Bounds on the lowest ²Bu and ⁴Ag levels of He₂H₂³⁺ (R × 2R rectangle, R = 1.5 bohr)

Three electrons move in the continuum around fixed nuclei: He(1), H(1), He(2) and H(2) go round a rectangle, whose side He(1)–H(1) is R and whose side H(1)–He(2) is 2R, where R = 1.5. In atomic units Ĥ = h₁ + h₂ + h₃ + 1/r₁₂ + 1/r₁₃ + 1/r₂₃, with h = −∇²/2 − 2/r_He(1) − 1/r_H(1) − 2/r_He(2) − 1/r_H(2). Energies omit the nuclear repulsion, 2·2/1.5 + 2·2/3 + 1/3.354 + 4/3.354 ≈ 5.491. The point group is C2h, with He(1) at (1.68, 0, 0), H(1) at (1.01, 1.34, 0), He(2) at (−1.68, 0, 0) and H(2) at (−1.01, −1.34, 0). In each of the sectors ²Bu (transforming like x) and ⁴Ag (totally symmetric), the levels are E₀ ≤ E₁ ≤ …, with each multiplet counted once. Enclose E₀.

Bounds are rounded outwards (lower ones and ρ down, upper ones up). Percentage gaps come from the printed numbers.

The simplest bound unites the centres. With the hydrogen-like g_A = −∇²/2 − 6/r_A, h = (1/3)g_He(1) + (1/6)g_H(1) + (1/3)g_He(2) + (1/6)g_H(2), so dropping the repulsion and filling each g's shells gives at least −40.5 for doublets (1s² 2s) and −27 for quartets (1s 2s 2p). The states of h below −1.04 are counted by the eigenvalues above 1 of its Birman–Schwinger kernel. Expanding that in 1540 Sturmians, with a bound on the rest, shows that eigenvalue number 21 is at most 0.963, so there are only 20: 7×ag + 7×bu + 4×au + 2×bg. Gaussian orbitals |i⟩ approximate those, and bg + 2×ag + 3×bu + au more allow for correlation. Bounds on their residuals prove h ≥ Σ eᵢ|i⟩⟨i| − 1.04(1 − P), where P projects on all 27. These are the main ones used below, with their radius about the centre of charge, their mean inverse distance from each kind of centre (which shows where they sit) and their e:

orbital | √⟨r²⟩ | ⟨1/r_He(1)⟩ | ⟨1/r_H(1)⟩ | e
1ag | 1.75 | 1.09 | 0.55 | −3.679
1bu | 1.81 | 1.15 | 0.54 | −3.612
2ag | 1.80 | 0.67 | 0.68 | −2.394
2bu | 1.98 | 0.53 | 0.76 | −2.380
1au | 2.1 | 0.48 | 0.45 | −1.986
1bg | 2.5 | 0.49 | 0.43 | −1.688
3bu | 3.2 | 0.45 | 0.37 | −1.551
4bu | 2.5 | 0.53 | 0.46 | −1.460
5bu | 3.0 | 0.41 | 0.40 | −1.254

Without repulsion a configuration has its bare energy, the sum of its e. Bazley's projection restores part of the repulsion: by Cauchy–Schwarz, 1/r₁₂ is at least the operator that is (Q r₁₂ Q)⁻¹ on a set Q of orbital pairs and 0 elsewhere. One use of it is to split Ĥ into pairs, as half the sum of hᵢ + hⱼ + 2/rᵢⱼ. Each term is then above −6.659 (³Bu) as a triplet and −6.662 (¹Ag) as a singlet. That gives (3/4)(−6.659 − 6.662) ≥ −9.991 for doublets, which have on average 3/2 pairs of each kind, and (3/2)(−6.659) ≥ −9.989 for quartets, whose three pairs are all triplets. With the three projected repulsions kept together, a state with an electron outside P is only known to lie above the other two electrons' bound plus that electron's −1.04. That is a ceiling on the bounds, at −6.979 − 1.04 = −8.019 for doublets and −6.972 − 1.04 = −8.012 for quartets. With all pairs in Q, the sectors with the lowest bounds are:

sector | lowest configuration | bare | configurations | E₀ ≥
²Bu | (1ag)² 1bu | −3.679 − 3.679 − 3.612 = −10.970 | 1750 | −9.355
²Ag | 1ag (1bu)² | −3.679 − 3.612 − 3.612 = −10.903 | 1746 | −9.268
²Au | (1ag)² 1au | −3.679 − 3.679 − 1.986 = −9.344 | 1530 | −8.119
²Bg | 1ag 1bu 1au | −3.679 − 3.612 − 1.986 = −9.277 | 1526 | −8.086
⁴Ag | 1ag 1bu 2bu | −3.679 − 3.612 − 2.380 = −9.671 | 756 | −8.481
⁴Bu | 1ag 1bu 2ag | −3.679 − 3.612 − 2.394 = −9.685 | 745 | −8.451
⁴Bg | 1ag 1bu 1au | −3.679 − 3.612 − 1.986 = −9.277 | 724 | −8.124
⁴Au | 1ag 1bu 1bg | −3.679 − 3.612 − 1.688 = −8.979 | 700 | ceiling

The next bare energies in ²Bu are (1ag)² 2bu at −9.738, 1ag 1bu 2ag at −9.685 and (1bu)² 2bu at −9.604. The next bare energies in ⁴Ag are 1ag 1bu 3bu at −8.842, 1ag 1bu 4bu at −8.751 and 1ag 1bu 5bu at −8.545. With Q limited to pairs of the lowest orbitals (35 s in all), the ceiling and the first two levels' bounds are:

orbitals | ²Bu ceiling | E₀ ≥ | E₁ ≥ | ⁴Ag ceiling | E₀ ≥ | E₁ ≥
2 | −8.030 | −9.464 | −9.379 | −8.024 | −9.365 | −8.536
3 | −8.028 | −9.445 | −9.369 | −8.021 | −9.362 | −8.533
4 | −8.028 | −9.438 | −8.964 | −8.021 | −8.551 | −8.533
6 | −8.025 | −9.429 | −8.611 | −8.018 | −8.530 | −8.517
9 | −8.022 | −9.412 | −8.506 | −8.015 | −8.506 | −8.436
13 | −8.022 | −9.404 | −8.498 | −8.015 | −8.501 | −8.198
20 | −8.021 | −9.397 | −8.490 | −8.014 | −8.494 | ceiling
23 | −8.019 | −9.381 | −8.483 | −8.012 | −8.486 | ceiling
27 | −8.019 | −9.355 | −8.476 | −8.012 | −8.481 | ceiling

For a normalized ψ of K symmetrized correlated Gaussians, λ = ⟨Ĥ⟩ is an upper bound and r = (Ĥ − λ)ψ is the residual. If λ < ρ ≤ E₁, then (Ĥ − E₀)(Ĥ − ρ) ≥ 0, which gives Temple's E₀ ≥ λ − ‖r‖²/(ρ − λ). Even with half its kinetic energy, h is certified to stay above −6.8. So with T the electrons' kinetic energy and any s > 0, Ĥ + c ≥ (T + s)/2 for c = 20.4 + s/2. Dividing the product by Ĥ + c discounts the residual's short wavelengths, and gives the weighted bound E₀ ≥ λ − μ(ρ + c)/(ρ − λ) for a certified μ ≥ 2⟨r|(T + s)⁻¹|r⟩. Both norms are rounded up far enough to cover the rounding of λ.

²Bu has ρ = −8.476, s = 5 and c = 22.9:

K | λ | ‖r‖² | μ | Temple's bound | weighted bound | seconds
2 | −8.876 | 10.9 | 0.486 | −36.2 | −26.402 | 0.2
4 | −9.121 | 9.17 | 0.201 | −23.4 | −13.616 | 0.4
8 | −9.211 | 7.12 | 0.0896 | −18.90 | −10.970 | 1.1
16 | −9.250 | 4.79 | 0.0358 | −15.44 | −9.918 | 2.4
32 | −9.265 | 2.64 | 0.0125 | −12.62 | −9.494 | 7.0
64 | −9.2701 | 1.59 | 0.00377 | −11.28 | −9.3386 | 27
128 | −9.2716 | 0.993 | 0.000992 | −10.52 | −9.2896 | 100

In the last row ρ − λ = 0.7956, so the weighted bound subtracts 0.000992·14.424/0.7956 ≤ 0.0180.

⁴Ag has ρ = −8.012, s = 5 and c = 22.9:

K | λ | ‖r‖² | μ | Temple's bound | weighted bound | seconds
2 | −7.959 | 9.43 | 0.525 | no bound | no bound | 0.2
4 | −8.253 | 9.28 | 0.264 | −46.8 | −24.562 | 0.5
8 | −8.368 | 6.90 | 0.115 | −27.8 | −13.178 | 1.3
16 | −8.424 | 4.48 | 0.0468 | −19.3 | −10.116 | 3.2
32 | −8.444 | 2.82 | 0.0165 | −14.98 | −9.013 | 9.1
64 | −8.452 | 1.67 | 0.00485 | −12.25 | −8.617 | 31
128 | −8.4540 | 0.984 | 0.00133 | −10.69 | −8.4988 | 110

In the last row ρ − λ = 0.4420, so the weighted bound subtracts 0.00133·14.888/0.4420 ≤ 0.0448.

Here are the lower bounds together. In brackets is each one's gap to the best upper bound, relative to the ionization energy (the ion's ground energy, from a separate trial function, less this level's upper bound: −6.974 + 9.271 = 2.297 for ²Bu) and the mean electron repulsion (1.173 for ⁴Ag).

method | ²Bu | ⁴Ag
united centres | −40.5 (1360%) | −27 (1581%)
bare | −10.970 (74%) | −9.671 (104%)
pairs | −9.991 (31%) | −9.989 (131%)
Bazley, 27 orbitals | −9.355 (3.6%) | −8.481 (2.3%)
Temple | −10.52 (54%) | −10.69 (191%)
weighted | −9.2896 (0.78%) | −8.4988 (3.8%)
E₀ ∈ | [−9.2896, −9.2716] | [−8.481, −8.4540]

⁴Ag − ²Bu is in [0.7906, 0.8356], and the first row whose bound on ⁴Ag proves that order is "Bazley, 27 orbitals". Adding at least 5.490 for the centres puts ²Bu above −3.800, at least 1.047 above separated ground-state He + He⁺ + H⁺ + H⁺ (at most −(2 − 5/16)² − 2 ≤ −4.847, by a screened 1s² trial function). Adding at least 5.490 for the centres puts ⁴Ag above −2.991, at least 1.509 above separated ground-state He⁺ + He⁺ + H + H⁺ (−2 − 2 − 1/2 = −4.5). The lowest doublet is ²Bu, as the same methods give ²Ag ≥ −9.268, ²Au ≥ −8.119 and ²Bg ≥ −8.086. The lowest quartet is ⁴Ag, as the same methods give ⁴Bu ≥ −8.451, ⁴Bg ≥ −8.124 and at least −8.012 in every other sector. The last trial functions have these means, which are not bounds (Σ runs over the electrons or their pairs, and equivalent centres are averaged):

state | kinetic energy | r₁₂ | Σ1/rᵢⱼ | Σ1/r_He(1) | Σ1/r_H(1)
²Bu | 4.793 | 2.67 | 1.561 | 3.068 | 1.676
⁴Ag | 4.865 | 2.92 | 1.173 | 2.722 | 1.801